Two bosons in a box, in one dimension

Two bosons (ħ = m = 1) move in the continuum between hard walls at x = ±8. They have the Gaussian repulsion w(r) = 2 exp(−4r²). E is the lowest level, and E′ the second level.

Bounds, including those on one-particle levels and Onsager's cost, are rounded outwards (lower ones down, upper ones up). Gaps come from the printed numbers.

The lowest one-particle levels are:
orbital | free wavenumber | energy | certified at least
1 | (1/16)π | 0.0193 | 0.0192
2 | (1/8)π | 0.0771 | 0.0771
3 | (3/16)π | 0.1735 | 0.1734
4 | (1/4)π | 0.3084 | 0.3084
5 | (5/16)π | 0.4819 | 0.4819
Dropping w gives E ≥ 2 × 0.0192 = 0.0384.

Onsager: w is positive definite, so the two particles with countercharges 0.1 and 0.1 at −3 and 3 have energy ≥ 0, self-terms included. In place of their repulsion, v gains 0.1w(|x + 3|) + 0.1w(|x − 3|), at a cost of ½(2 + 0.1² + 0.1²)w(0) + 0.01w(6) ≤ 2.021. The new levels give E ≥ 2 × 0.046 − 2.021 = −1.929, worse than dropping w.

A preliminary trial state gives E ≤ 0.09. Bazley's inequality w ≥ P[P(w + c)⁻¹P]⁻¹P − c holds for any projection P and shift c > 0. If P keeps the orbital products with energy under the cutoff 0.09 + c, all others stay at or above 0.09, and a finite matrix gives the bound. For the orbitals (1,1) alone, ⟨w⟩ ≈ 0.166 would become 1/8.473 − 0.1 ≈ 0.018 at c = 0.1. The cutoff 0.19 keeps (1,1), (1,2) and (2,2), where 1/(w + 0.1) ≈ [[8.473, 0, −0.996], [0, 7.978, 0], [−0.996, 0, 8.508]]. From unrounded entries and orbital energies, H becomes [[0.058, 0, 0.014], [0, 0.122, 0], [0.014, 0, 0.173]], which gives 0.056. The best trial state's main configurations in the first eight orbitals have these uncertified weights.
orbitals | energy | in that matrix's lowest state | in the best trial state
(1,1) | 2 × 0.0192 = 0.0384 | 0.9858 | 0.7686
(2,2) | 2 × 0.0771 = 0.1542 | 0.0142 | 0.1517
(1,3) | 0.0192 + 0.1734 = 0.1926 | left out | 0.0565
(3,3) | 2 × 0.1734 = 0.3468 | left out | 0.0108
(2,4) | 0.0771 + 0.3084 = 0.3855 | left out | 0.0056
(4,4) | 2 × 0.3084 = 0.6168 | left out | 0.0025
(3,5) | 0.1734 + 0.4819 = 0.6553 | left out | 0.0015
all others | – | under 0.0005 | 0.0028

Rayleigh–Ritz gives upper bounds, and gaps are relative to w's effect, 0.0499.
c | cutoff | states | lower | upper | gap | time
0.1 | 0.19 | 3 | 0.056 | 0.138 | 164% | 30 ms
0.3 | 0.39 | 8 | 0.071 | 0.096 | 50% | 30 ms
1 | 1.09 | 21 | 0.0838 | 0.0912 | 15% | 30 ms
3 | 3.09 | 61 | 0.0875 | 0.0894 | 3.8% | 50 ms
10 | 10.09 | 203 | 0.08829 | 0.08841 | 0.24% | 80 ms
30 | 30.09 | 607 | 0.0883243 | 0.0883262 | 0.0038% | 0.51 s
At the fixed cutoff 10.09, c = 0.5 gives 0.086960, c = 5 gives 0.088184, c = 10 gives 0.088290 and c = 11 gives only the omitted states' 10.09 − 11 = −0.91. Altogether 0.0883243 ≤ E ≤ 0.0883262.

The same method encloses the other states.
state | bound without w | main orbitals and weight | lower | upper | minus E
second level | 0.0963 | (1,2), 76% | 0.1766311 | 0.1766338 | [0.0883049, 0.0883095]
third level | 0.1542 | (2,2), 59% | 0.2295836 | 0.2295868 | [0.1412574, 0.1412625]

Other repulsions give:
w | E | E′ − E
0.2 exp(−4r²) | [0.05253, 0.05255] | [0.06324, 0.06327]
0.5 exp(−4r²) | [0.06618, 0.06620] | [0.07056, 0.07059]
exp(−4r²) | [0.07835, 0.07837] | [0.07936, 0.07939]
3 exp(−4r²) | [0.09247, 0.09248] | [0.09237, 0.09239]